Finite-size gap criteria for a 5-state chain with a matrix-product ground state

On an infinite chain with the states |0⟩, |1⟩, |2⟩, |3⟩, |4⟩, Ω has amplitudes ⋯A(s₁)A(s₂)⋯, where
A(0) = [[0,1,0], [0,0,1], [0,0,0]]
A(1) = [[1,0,0], [0,1,0], [0,0,1]]
A(2) = [[0,0,1], [1,0,0], [0,−1,0]]
A(3) = [[0,0,1], [−1,0,0], [0,−1,0]]
A(4) = [[2,0,0], [0,−1,0], [0,0,0]]
In H = Σhᵢ, each h projects 2 adjacent sites on the kernel of their density matrix in Ω. Bound the bulk gap Δ.

All bounds are rounded outwards (lower ones down, upper ones up). The percentage width comes from the printed bounds, as does the percentage after “at least”, which is rounded down.

The entries of A(s₁)A(s₂) give the 2-site states that occur in Ω:
(1,1): |02⟩ − |03⟩ + |11⟩ + 2|14⟩ + 2|41⟩ + 4|44⟩
(1,2): |01⟩ − |04⟩ + |10⟩ − |22⟩ − |23⟩ − |32⟩ − |33⟩ + 2|40⟩
(1,3): |00⟩ + |12⟩ + |13⟩ + |21⟩ + |31⟩ + 2|42⟩ + 2|43⟩
(2,1): |12⟩ − |13⟩ + |21⟩ + 2|24⟩ − |31⟩ − 2|34⟩ − |42⟩ + |43⟩
(2,2): −|02⟩ − |03⟩ + |11⟩ − |14⟩ + |20⟩ − |30⟩ − |41⟩ + |44⟩
(2,3): |01⟩ + |10⟩ + |22⟩ + |23⟩ − |32⟩ − |33⟩ − |40⟩
(3,1): −|22⟩ + |23⟩ − |32⟩ + |33⟩
(3,2): −|12⟩ − |13⟩ − |21⟩ + |24⟩ − |31⟩ + |34⟩
(3,3): |11⟩ − |20⟩ − |30⟩
They span 9 of 25 dimensions. Products of length 2 span all 3×3 matrices and 3 sites have exactly 9 zero-energy states. So on any longer stretch those differ only by their end indices, and Ω is the infinite chain's only one. The range of h is the orthogonal complement, spanned by these orthogonal vectors (squared norms in brackets):
φ₁ = |12⟩ − |21⟩ (2); φ₂ = |13⟩ − |31⟩ (2); φ₃ = |12⟩ − |13⟩ + |21⟩ − |24⟩ − |31⟩ + |34⟩ (6); φ₄ = |12⟩ + |13⟩ + |21⟩ + 2|24⟩ + |31⟩ + 2|34⟩ − |42⟩ − |43⟩ (14); φ₅ = |12⟩ − |13⟩ + |21⟩ + 2|24⟩ − |31⟩ − 2|34⟩ + 6|42⟩ − 6|43⟩ (84); φ₆ = 28|00⟩ − |12⟩ − |13⟩ − |21⟩ − 2|24⟩ − |31⟩ − 2|34⟩ − 6|42⟩ − 6|43⟩ (868)
φ₇ = |01⟩ − |10⟩ (2); φ₈ = |01⟩ + |10⟩ + |32⟩ + |33⟩ (4); φ₉ = |22⟩ − |23⟩ − |32⟩ + |33⟩ (4); φ₁₀ = 2|04⟩ + |22⟩ + |23⟩ + 2|40⟩ (10); φ₁₁ = 5|01⟩ + 28|04⟩ + 5|10⟩ − 16|22⟩ − 16|23⟩ − 5|32⟩ − 5|33⟩ − 12|40⟩ (1540)
φ₁₂ = |14⟩ − |41⟩ (2); φ₁₃ = |02⟩ + |03⟩ + |20⟩ − |30⟩ (4); φ₁₄ = |02⟩ − |11⟩ − |14⟩ − |20⟩ − |41⟩ + |44⟩ (6); φ₁₅ = 3|03⟩ + 3|11⟩ − |14⟩ + 3|30⟩ − |41⟩ + |44⟩ (30); φ₁₆ = 25|02⟩ − 21|03⟩ + 14|11⟩ − 3|14⟩ + 5|20⟩ + 9|30⟩ − 3|41⟩ − 12|44⟩ (1530)

H² is H plus anticommutators, and only those of overlapping terms can be negative. Projectors obey {h₁,h₂} ≥ −c(h₁ + h₂), where c² is the largest eigenvalue x < 1 of h₁h₂. Its distinct blocks with such an x above 0:
On the 41 states connected to |000⟩ h₁ and h₂ have ranks 26 and 26; x = 0.725
On the 42 states connected to |001⟩ h₁ and h₂ have ranks 27 and 27; x = 0.673
On the 42 states connected to |002⟩ h₁ and h₂ have ranks 27 and 27; x = 0.817
So c ≤ 0.904: H² ≥ (1 − 2c)H has coefficient −0.808 and fails.

Finite-size criteria. Let εₘ be the least nonzero level of m consecutive terms. Here ε₃ ≥ 0.0901, so for weights wⱼ the translates of (Σwⱼhⱼ)² sum to at least ε₃(Σwⱼ)²H/3, by Cauchy–Schwarz. That sum counts the products of terms n apart with weight qₙ = Σwⱼwⱼ₊ₙ. Compared with q₁H², it lacks only products of commuting terms, which are ≥ 0, and h² = h bounds its excess.
Knabe's flat weights: w = (1, 1, 1), q = (3, 2, 1), so 2H² + H ≥ (3²/3)·0.0901H, which is empty unless ε₃ > 1/3.
Gosset and Mozgunov's j(m + 1 − j): w = (3, 4, 3), q = (34, 24, 9), so 24H² + 10H ≥ (10²/3)·0.0901H, which is empty unless ε₃ > 3/10.

The transfer map E(X) = ΣA(s)XA(s)ᵀ is [[5,1,2], [2,2,1], [0,2,1]] on X₁₁,X₂₂,X₃₃ and [[−1,1,0], [0,1,0], [0,−2,1]] on X₁₂,X₂₃,X₃₁ (likewise transposed). From (x + 1)²(x − 1)⁶(x − 6) = 0 its top eigenvalue is λ = 6, with left eigenvector L = diag(2, 1, 1) and right R = diag(9, 5, 2). The next in modulus is 1, so the correlation length is 0.558.

Upper bound. Superpose, with phases zˣ = e^(ikx), the states in which site x has B in place of A, where B(0) = e₂₂, B(1) = −e₁₃ + e₃₂, B(2) = −2e₂₃, B(3) = 2e₂₃, B(4) = −4e₁₃ in matrix units eᵢⱼ. A term of H feels only the copies with B under it, and each φ with N ≠ 0 contributes:
φ | N = ⟨φ|BA + zAB⟩ | tr(N†LNR)/‖φ‖²
φ₁ | (1−z)e₁₂ + (2−z)e₂₃ + e₃₁ | 39/2 − 14 cos k
φ₂ | (1−z)e₁₂ + (−2+z)e₂₃ − e₃₁ | 39/2 − 14 cos k
φ₃ | (−4+2z)e₂₃ + 2e₃₁ | 38/3 − (16/3) cos k
φ₄ | (−6+2z)e₁₂ | 200/7 − (120/7) cos k
φ₅ | (−4+2z)e₂₃ + 2e₃₁ | 19/21 − (8/21) cos k
φ₆ | (−50+26z)e₁₂ + 28e₂₃ | 8332/217 − (6500/217) cos k
φ₇ | e₂₂ − e₃₃ | 7/2
φ₈ | (−3+2z)e₂₂ + e₃₃ | 67/4 − 15 cos k
φ₁₀ | (2−2z)e₂₂ | 4 − 4 cos k
φ₁₁ | (−67+22z)e₂₂ + 5e₃₃ | 453/28 − (67/7) cos k
φ₁₂ | (4−2z)e₁₃ − e₃₂ | 85/2 − 32 cos k
φ₁₄ | (5−3z)e₁₃ + e₂₁ | 145/6 − 20 cos k
φ₁₅ | (1+z)e₁₃ − 3e₂₁ + 4e₃₂ | 169/30 + (4/15) cos k
φ₁₆ | (−2+8z)e₁₃ + 46e₂₁ + 17e₃₂ | 13.57 − (64/765) cos k
The sum 245.84 − 161.20 cos k, over λ²tr(LR) = 900, is the energy per site: 0.09404 at k = 0. Copies 0,1,2,3 sites apart overlap by 47/75, 3/50, 137/2700, 0.0152, and the Fourier sum of all overlaps is the squared norm per site, 111/125. So Δ ≤ 0.106. The single mode Σₓe^(ikx)(Oₓ − ⟨O⟩)Ω with O = |4⟩⟨1| and k = 0 gives 0.565. Optimizing B on 1, 2, 3 sites (36, 180, 900 parameters, 7 s) gives Δ ≤ 0.0957, 0.0878, 0.0875 at k = 0.

The lower bounds from each length follow, but no length makes a finite-size criterion positive. A semidefinite program also finds a γ for which H² − γH splits into positive m-term pieces and positive distant products, so Δ ≥ γ.
m | largest matrix | εₘ ≥ | unknowns in the program | γ | seconds
2 | 42 | 0.0962 | 51 | fails (≈ −0.43) | 0.09
3 | 209 | 0.0901 | 2301 | 0.0805 | 8

So 0.0805 ≤ Δ ≤ 0.0875, a width of 8.0% of the upper bound. The level ε₃ exceeds Δ by at least 2.9%.